Ground-state energy of soft matter on a line with the dome-shaped repulsion max(0, 1 − (r/2.3)²)²

Identical classical particles lie on a line at mean density 1, with the pair energy v(r) = max(0, 1 − (r/2.3)²)². They may coincide. Bound e₀, the infimum of the energy per particle e over all periodic configurations, with any cell and any number of particles in it.

Bounds are rounded outwards (lower ones down, upper ones up) after allowing for numerical error, which can move even a round value. Unless stated otherwise, gaps come from the printed bounds.

Poisson summation gives, for any smooth and rapidly falling radial h,
e = [ĥ(0) − h(0)]/2 + ½ Σ n (v − h)(r) + ½ Σ m ĥ(k),
where n is the mean number of partners at distance r, m ≥ 0 is the Bragg intensity at |k| > 0 (1 for each reciprocal vector of a lattice), and transforms use exp(−2πik·x). The first term is Cohn and Kumar's bound if h ≤ v and ĥ ≥ 0. Numerically v̂(0) = 2.4533, and v̂ dips to −0.10 at k = 0.49, so h = v isn't allowed. The evenly spaced crystal has its first Bragg shell at 1.000, and putting that at the dip would take (1.000/0.49) = 2.0 particles per site.

The best trial crystal from a wider scan, and four of its rivals, with each pair on a site costing v(0) = 1. Both v and e use the unrounded r, and e covers all shells, with the tail bounded.
crystal | per site | first three r (n) on other sites | v(r) | e, at most
evenly spaced | 2 | 2 (4), 4 (4), 6 (4) | 0.0595, 0, 0 | 0.6190
evenly spaced | 1 | 1 (2), 2 (2), 3 (2) | 0.658, 0.0595, 0 | 0.718
evenly spaced | 3 | 3 (6), 6 (6), 9 (6) | 0, 0, 0 | 1.001
evenly spaced | 4 | 4 (8), 8 (8), 12 (8) | 0, 0, 0 | 1.501
evenly spaced | 5 | 5 (10), 10 (10), 15 (10) | 0, 0, 0 | 2.01

A certificate of degree 3. With x = 0.2πr² and y = πk²/0.2, the transform takes x, x², x³ times e⁻ˣ to 0.5 − y, 0.75 − 3y + y², 1.875 − 11.25y + 7.5y² − y³ times 0.2^(−1/2) e⁻ʸ. So
h = (0.9997 + 0.116x + 0.1007x² − 0.07782x³) e⁻ˣ has
ĥ = 0.2^(−1/2) (0.9873125 + 0.457375y − 0.48295y² + 0.07782y³) e⁻ʸ.
Interval arithmetic proves h ≤ v and ĥ ≥ 0. It's nearly tight at r = 0 (v = 1.000, h = 0.9997), r = 2.11 (v = 0.02509, h = 0.02492) and k = 0.48 (ĥ = 0.00035). With ĥ(0) = 2.207698 it gives e₀ ≥ 0.603.

Higher degrees, verified in the same way, with the best of five widths. Gaps are relative to the correlation energy, 0.6077, by which the upper bound undercuts the 1.2267 of uncorrelated particles. The shells (uncertified) are the first with a weight over 0.001 in the relaxed optimum, the cheapest n, m ≥ 0 that obey Poisson's formula to that degree. No configuration need have them.
degree | x/πr² | r (n) | k (m) | lower bound | gap | seconds (for that width)
3 | 0.2 | 0 (1.1), 2.109 (4.27) | 0.477 (2.03) | 0.6048 | 2.3% | 0.04
7 | 0.2 | 0 (1.11), 2.114 (4.23), 4.228 (4.23) | 0.473 (2), 0.946 (2) | 0.6079 | 1.8% | 0.07
15 | 0.6 | 0 (1.11), 2.114 (4.23), 4.219 (4.23) | 0.473 (2), 0.946 (2) | 0.6079 | 1.8% | 0.1
Degrees 27 and 41 gave no better verified bound. So 0.6079 ≤ e₀ ≤ 0.6190.

The gap, from unrounded values, shell by shell in the best trial state:
shell | n or m | share of gap
r = 0 | 1 | under 0.1%
r = 2 | 4 | 30.0%
r = 4 | 4 | under 0.1%
k = 0.5 | 2 | 55.7%
k = 1 | 2 | 13.7%
k = 1.5 | 2 | 0.6%
Farther shells supply under 0.1%.

The last h also proves e₀ ≥ 1.1079ρ − 0.5 at every density ρ. If no two particles are closer than r₀, h ≤ v is only needed beyond it, and degree 41 gives e ≥ 0.6089 for r₀ = 0.05, e ≥ 0.6121 for r₀ = 0.1 and e ≥ 0.6255 for r₀ = 0.2. So no configuration that keeps all particles 0.2 apart can reach e₀.

The relaxed optimum ignores that particles are indivisible. Its shells, unrounded, give the count X in a random interval of length 2.1 the variance 0.03, but an integer with that mean has at least 0.09. Averaging (X − 2)(X − 3) ≥ 0 gives Yamada's condition Σ n γ(r) ≥ 2.4, where γ is the overlap of two such windows, which ends at r = 2.1. So h + λγ ≤ v adds 1.2λ to the bound. With λ ≈ 0.052 and a new h of degree 15, 0.6087 ≤ e₀ ≤ 0.6190, which closes 7.2% of the gap. The first shells move to r (n) = 0 (1.14), 2.053 (0.32), 2.143 (3.96).